Free energy of the spin-½ Ising antiferromagnet in a tilted field on the diamond lattice at T = 3

The infinite diamond lattice has sites A and B in each cell (x,y,z). The bonds are A–B, A–B(−1,0,0), A–B(0,−1,0), A–B(0,0,−1) and their translates, where a bare letter means cell 0. Each site has Pauli matrices X, Y, Z, and H is the sum of ZᵢZⱼ over bonds and −Xᵢ − 2 Zᵢ over sites. Bound f = −T ln tr e^(−H/T) per site.

Bounds are rounded outwards (lower ones down, upper ones up). Gaps and their scale Δ come from the printed numbers, and Δ is rounded up.

Cover the lattice with copies of a tile of N sites. The product of their Gibbs states gives Nf ≤ −T ln tr e^(−H_tile/T) + ⟨cut bonds⟩ (Gibbs–Bogoliubov). For a lower bound, put bonds related by H's symmetries in one class, and divide each coupling in the tile by the share of its class that the tiles keep. H is then the mean of that tiling's symmetric images, and as f is concave in H, Nf is at least the scaled tile's free energy.

The tile 1 = A, 2 = B has these levels.
on ↑↑, ↑↓, ↓↑, ↓↓, [−3, −1, −1, 0; −1, −1, 0, −1; −1, 0, −1, −1; 0, −1, −1, 5] gives −3.783, −1, −0.546, 5.328
With them unrounded, the trace is e^(1.26092) + e^(1/3) + e^(0.1819) + e^(−1.776) ≈ 6.2931, and the cut bonds add 0.5657, so f ≤ −2.4763. Scaling 1–2 by 4 makes the trace e^(1.53138) + e^(4/3) + e^(−0.1421) + e^(−2.723) ≈ 9.351, so f ≥ −3.3533.

The tile 1 = B(0,0,−1), 2 = A, 3 = B, 4 = A(0,0,1), repeated by (1,0,0), (0,1,0) and (0,0,2), has these levels.
−7.254, −5.609, −4.675, −4.020, −3.995, −2.187, −2.071, −0.831, −0.564, 0.775, 0.780, 3.554, 3.777, 5.372, 5.374, 11.576
With them unrounded, the trace is e^(2.42) + e^(1.87) + e^(1.56) + e^(1.34) + e^(1.33) + … ≈ 39.150, and the cut bonds add 0.8357, so f ≤ −2.5416. Scaling 1–2, 2–3, 3–4 by 8/3 makes the trace e^(3.00) + e^(2.93) + e^(2.27) + e^(2.11) + e^(1.31) + … ≈ 68.95, so f ≥ −3.1751.

These are the bounds from the most compact tiles found, with times that leave out that search.
N | bonds kept | f ≥ | f ≤ | time
2 | 1 of 4 | −3.3533 | −2.4763 | 0.01 s
4 | 3 of 8 | −3.1751 | −2.5416 | 0.01 s
6 | 6 of 12 | −3.0204 | −2.6200 | 0.03 s
10 | 11 of 20 | −2.9860 | −2.6373 | 2 s

Now order the sites by z, then y, then x, then letter. Give each a shield, a few earlier sites, and let h be its bonds to earlier sites plus its field. By strong subadditivity, f is at least the mean over sites of ⟨h⟩ − T[S(site and shield) − S(shield)]. Each term alone is at least −T ln λmax(R), where R is e^(−h/T) traced over the site.
A has the earlier neighbours B(−1,0,0), B(0,−1,0), B(0,0,−1), and R has eigenvalues 2.226 (×4), 3.218 (×3), 5.655. Its shield then grows by B(1,−1,0).
B has the earlier neighbour A, and R has eigenvalues 2.226, 3.218. Its shield then grows by B(1,−1,0), B(0,1,−1), B(1,0,−1).
So −(3/2) ln(5.655 × 3.218) gives f ≥ −4.36. The Markov entropy decomposition instead minimizes that mean over density matrices that agree wherever their images under H's symmetries overlap, with shields grown to k sites. Its gap to the best tiling's f ≤ −2.6373 is given relative to Δ = 0.744, the most that the best lower bound lets f lie below −T ln 2.
k | unknown averages | f ≥ | gap/Δ | time
1 | 42 | −3.0040 | 49% | 0.2 s
2 | 60 | −2.8759 | 32% | 0.2 s
3 | 134 | −2.8748 | 32% | 0.6 s
4 | 749 | −2.8229 | 25% | 7 s

These are some uncertified averages in the density matrices that attain those bounds, with a dash where none of them holds the sites.
average | k = 1 | k = 2 | k = 4
⟨ZZ⟩ on A, B | −0.435 | −0.358 | −0.298
⟨X⟩ on A | 0.241 | 0.260 | 0.268
⟨Z⟩ on A | 0.188 | 0.199 | 0.214
⟨ZZ⟩ on B(−1,0,0), B(0,−1,0) | 0.939 | 0.402 | 0.268
⟨ZZ⟩ on A, B(1,−1,0) | – | −0.591 | −0.312

With translations as the only lattice symmetry, k = 3 gives −2.9280. For comparison, the high-temperature series −T ln 2 − (7/2)T⁻¹ + 8T⁻² − (253/12)T⁻³ is no bound. It is set beside the bounds on f here.
T | k = 3 ≥ | tiles ≤ | series
12 | −8.574 | −8.526 | −8.566
6 | −4.623 | −4.513 | −4.618
3 | −2.875 | −2.637 | −3.138
3/2 | −2.277 | −1.850 | −6.064
3/4 | −2.171 | −1.579 | −40.940